An acceptor in a cubic valence band

The Luttinger parameters are γ₁ = 1, γ₂ = 0.2 and γ₃ = 0.1. With spin-3/2 matrices J, in effective atomic units, H = 0.75p² − 0.2Σ_a p_a²J_a² − 0.1Σ_(a<b) p_ap_b(J_aJ_b + J_bJ_a) − 1/r. Enclose E, the lowest level with F_z = L_z + J_z ≡ 3/2 mod 4 and odd parity, in the 3D continuum.

Bounds, including intermediate ones, are rounded outwards (lower ones down, upper ones up); even an exact value may get a small safety margin. Gaps and percentages come from the printed numbers.

The bands' inverse masses are 0.6 and 1.4 along [001], and 0.8 and 1.2 along [111]. The kinetic energy is ½p·Gp for a 12×12 matrix G, whose symmetric choice has eigenvalues 0.4228 (×4), 0.9 (×2), 1.277 (×4) and 1.7 (×2). The momenta commute, so 0.2iε_abc J_c can be added to G_ab for free, which makes them 0.6 (×6), 1 (×4) and 2.2 (×2).

The kinetic energy is at least 0.2995p², and the sector's lowest Coulomb level has n = 2, so E ≥ −1/(2·0.599·2²) ≥ −0.2087. From above, the trial function r e^(−λr) with nℓ, m, spin = 2p, 0, 3/2 has ⟨H⟩ = 0.42λ² − 0.5λ, and λ = 0.6 gives E ≤ −0.1488.

To prove E ≥ ε, show that H − ε has no negative eigenvalue. For a share t of the kinetic energy, write H − ε = [t(p² + λ²)/2 − 1/r] + W. The bracket is diagonal in the Sturmians, which are Coulomb functions with the common exponent λ and ⟨1/r⟩ = 1. Its entries are tλn − 1, with n = radial nodes + ℓ + 1, so only the first few are negative. W is a sum of squares ‖Xψ‖². Projecting each Xψ on a few Sturmians can only lower it, and leaves a finite matrix (Bazley–Fox).

Now every square is projected on n ≤ N + 1 and ℓ ≤ max ℓ + 1. The upper bound is Rayleigh–Ritz's on n ≤ N, with its own λ, and both are checked in interval arithmetic.
N | max ℓ | functions | λ | t | lower | upper | gap/binding | seconds, given λ
2 | 1 | 3 | 0.75 | 0.59 | −0.1759 | −0.1625 | 0.079 | 0.07
3 | 2 | 6 | 0.75 | 0.59 | −0.1727 | −0.1625 | 0.060 | 0.07
4 | 3 | 16 | 1 | 0.34 | −0.17020 | −0.16921 | 0.0058 | 0.1
6 | 5 | 47 | 1.2 | 0.23 | −0.169723 | −0.169608 | 6.8e-4 | 0.08
8 | 6 | 89 | 1.2 | 0.23 | −0.169663 | −0.1696335 | 1.7e-4 | 0.1
11 | 7 | 212 | 1.5 | 0.15 | −0.1696444 | −0.16963962 | 2.8e-5 | 0.2
15 | 8 | 356 | 1.5 | 0.15 | −0.16964091 | −0.16964013 | 4.6e-6 | 0.5
19 | 9 | 690 | 2 | 0.084 | −0.16964039 | −0.16964026 | 7.7e-7 | 2
The binding energy obeys 0.16964026 ≤ −E ≤ 0.16964039, and relative gaps use its lower end. The earlier lower bound falls short of the best upper one by 23% (G's least eigenvalue).

At N = 11 and ε = −0.1696444, W = ½p·(G − 0.15)p + 0.0008944.

Keeping only the lowest angular momenta, at N = 11 and the same λ, with t searched afresh:
max ℓ | its weight in ψ at N = 19 (uncertified) | lower | upper
1 | 0.9780 | −0.1769 | −0.1625
3 | 0.0216 | −0.16976 | −0.16948
5 | 3.9e-4 | −0.1696465 | −0.1696362

The best Ritz function's moments (uncertified), with the first trial's in brackets, are ⟨1/r⟩ ≈ 0.339 (0.300), ⟨r⟩ ≈ 3.70 (4.17), ⟨p²⟩ ≈ 0.473 (0.360), ⟨J_z⟩ ≈ 1.08 (1.50) and ⟨J_z²⟩ ≈ 1.58 (2.25).

Other levels, bounded the same way:
sector | level | lower | upper | level − E ≥ | ≤
F_z ≡ 3/2 mod 4, even | 1 | −0.54403 | −0.54380 | −0.37439 | −0.37415
F_z ≡ 1/2 mod 4, even | 1 | −0.54403 | −0.54380 | −0.37439 | −0.37415
F_z ≡ 1/2 mod 4, odd | 1 | −0.16965 | −0.16963 | −0.00001 | 0.00002

Varying a factor on γ₂ and γ₃:
factor | binding at least | at most
0.3 | 0.13477 | 0.13478
0.6 | 0.14720 | 0.14722
0.9 | 0.16324 | 0.16325
1 | 0.16964 | 0.16965